Local energies of the spin-(½, 3/2) XXZ chain with single-ion anisotropy and rhombic anisotropy

Each cell n ∈ ℤ has spins aₙ and bₙ of lengths ½ and 3/2 (ħ = 1), and

H = Σₙ [aˣₙbˣₙ + aʸₙbʸₙ + bˣₙaˣₙ₊₁ + bʸₙaʸₙ₊₁ + 0.25 (aᶻₙbᶻₙ + bᶻₙaᶻₙ₊₁) − 0.5 [(bᶻₙ)² + (bˣₙ)² − (bʸₙ)²]].

Bound the ground-state energy per cell, e, by Barta's inequality with Jastrow functions.

Bounds are rounded outwards (lower ones down, upper ones and ⟨H⟩ up). Gaps come from the printed bounds.

Turning every aₙ by π about z leaves no positive off-diagonal element. The ground state is then nonnegative, so for any ψ > 0, e is an average of the local energy Hψ/ψ per cell over configurations, and at least its minimum. For spins of length s and z component m, put ψ = φ Π √binomial(2s, s + m). A step from m to m ± 1 then contributes s ∓ m in place of a square root. A pattern lists the sites in the order a₁, b₁, a₂, … and repeats. Single and double arrows are m = ±½ and ±3/2.

For φ = 1 the local energy is −2.25 on ↑⇑, −1.5 on ↑↑, −2.75 on ↑↓, −6 on ↑⇓, −4.125 on ↑⇑↑⇓ and −4.375 on ↑↓↑⇓, and a search of all patterns finds nothing lower than −6.

For φ = Πₙ u^((bᶻₙ)²), lowering aᶻₙ and raising bᶻₙ multiplies φ by u^(2bᶻₙ + 1); lowering bᶻₙ and raising aᶻₙ₊₁, by u^(−2bᶻₙ + 1); lowering bᶻₙ twice, by u^(−4bᶻₙ + 4) (with the values before the move).

pattern | local energy | at u = 3/2
↑⇑ | −0.75 − 1.5u⁻² | −1.4167
↑↑ | −1.5u² | −3.3750
↑↓ | −2.25 − 0.5u² | −3.3750
↑⇓ | −1.5 − 4.5u⁻² | −3.5000
↑↑↑⇓ | −0.75 − 2.25u⁻² − 0.75u² | −3.4375
↑↓↑⇓ | −1.875 − 2.25u⁻² − 0.25u² | −3.4375

Each piece of the local energy depends on at most two consecutive spins, so a configuration is a path through overlapping words, and the lowest is a cycle. The table shows a few, including the lowest from a search of them all, the pattern ↑⇓, so e ≥ −3.5.

For φ = Πₙ u^(2 (aᶻₙbᶻₙ + bᶻₙaᶻₙ₊₁)) v^((bᶻₙ)²), lowering aᶻₙ and raising bᶻₙ multiplies φ by u^(−2bᶻₙ₋₁ − 2bᶻₙ + 2aᶻₙ₊₁ − 1) v^(2bᶻₙ + 1); lowering bᶻₙ and raising aᶻₙ₊₁, by u^(−2aᶻₙ + 2bᶻₙ + 2bᶻₙ₊₁ − 1) v^(−2bᶻₙ + 1); lowering bᶻₙ twice, by u^(−4aᶻₙ − 4aᶻₙ₊₁) v^(−4bᶻₙ + 4).

pattern | local energy | at u = 10/11, v = 14/11
↑⇑ | −0.75 − 1.5u⁻⁴v⁻² | −2.1058
↑↑ | −0.5u⁻⁴v² − u⁻²v² | −3.1458
↑↓ | −0.25 − 2u² − 0.5u⁴v² | −2.4561
↑⇓ | −1.5 − 1.5u⁴v⁻² − 3u⁶v⁻² | −3.17791
↑⇑↓⇓ | −1.125 − 1.5(u⁻²v⁻² + v⁻²) | −3.1715
↑↑↑↓↓↓ | −1/12 − 0.5u⁻⁴v² − (2/3)(u⁻² + v²) | −3.1557

With words of four spins, the search finds no cycle below the pattern ↑⇓, so e ≥ −3.1780.

A matrix-product state of bond dimension 32 gives e ≤ −2.981. Each row below optimizes one factor for every product of z components of its type and of even degree. Distances count places in the order above. The factors printed above were simplified, so a row of the same type can do better. A gap is the distance to −2.981 as a fraction of that bound's depth below the infinite-temperature energy of −0.625.

products | factors | e ≥ | gap | some lowest patterns | ⟨H⟩ in ψ | time
one site | 1 | −3.455 | 20% | ↑↑, ↓⇑, ↓↓ | −2.789 | 0.01 s
pairs, distance ≤ 1 | 3 | −3.167 | 7.9% | ↓⇑, ↑⇑↓⇓, ↑⇓↓⇑ | −2.958 | 0.01 s
pairs, distance ≤ 2 | 5 | −3.160 | 7.6% | ↓⇑, ↑⇑↓⇓, ↑⇓↓⇑ | −2.954 | 0.03 s
pairs, distance ≤ 3 | 7 | −3.149 | 7.1% | ↑↑, ↓⇑, ↑⇑↓⇓ | −2.954 | 0.1 s
pairs, distance ≤ 4 | 9 | −3.146 | 7.0% | ↑↑, ↓⇑, ↓↓ | not computed | 1 s
degree ≤ 4, distance ≤ 2 | 13 | −3.047 | 2.8% | ↓⇑, ↑⇑↓⇓, ↑⇓↓⇑ | −2.966 | 0.5 s
degree ≤ 4, distance ≤ 3 | 25 | −3.030 | 2.1% | ↑↓, ↓⇑, ↓↑ | −2.9726 | 3 s

So local energies and that state give −3.030 ≤ e ≤ −2.981. The lower bound comes from the optimized factors of the row “degree ≤ 4, distance ≤ 3”, by a separate certificate that is not printed. For comparison, locally translation-invariant density matrices on five spins give e ≥ −2.993 (0.5 s), a gap of 0.012, which is 4.1 times narrower than the 0.049 of local energies. Altogether, with those density matrices, −2.993 ≤ e ≤ −2.981.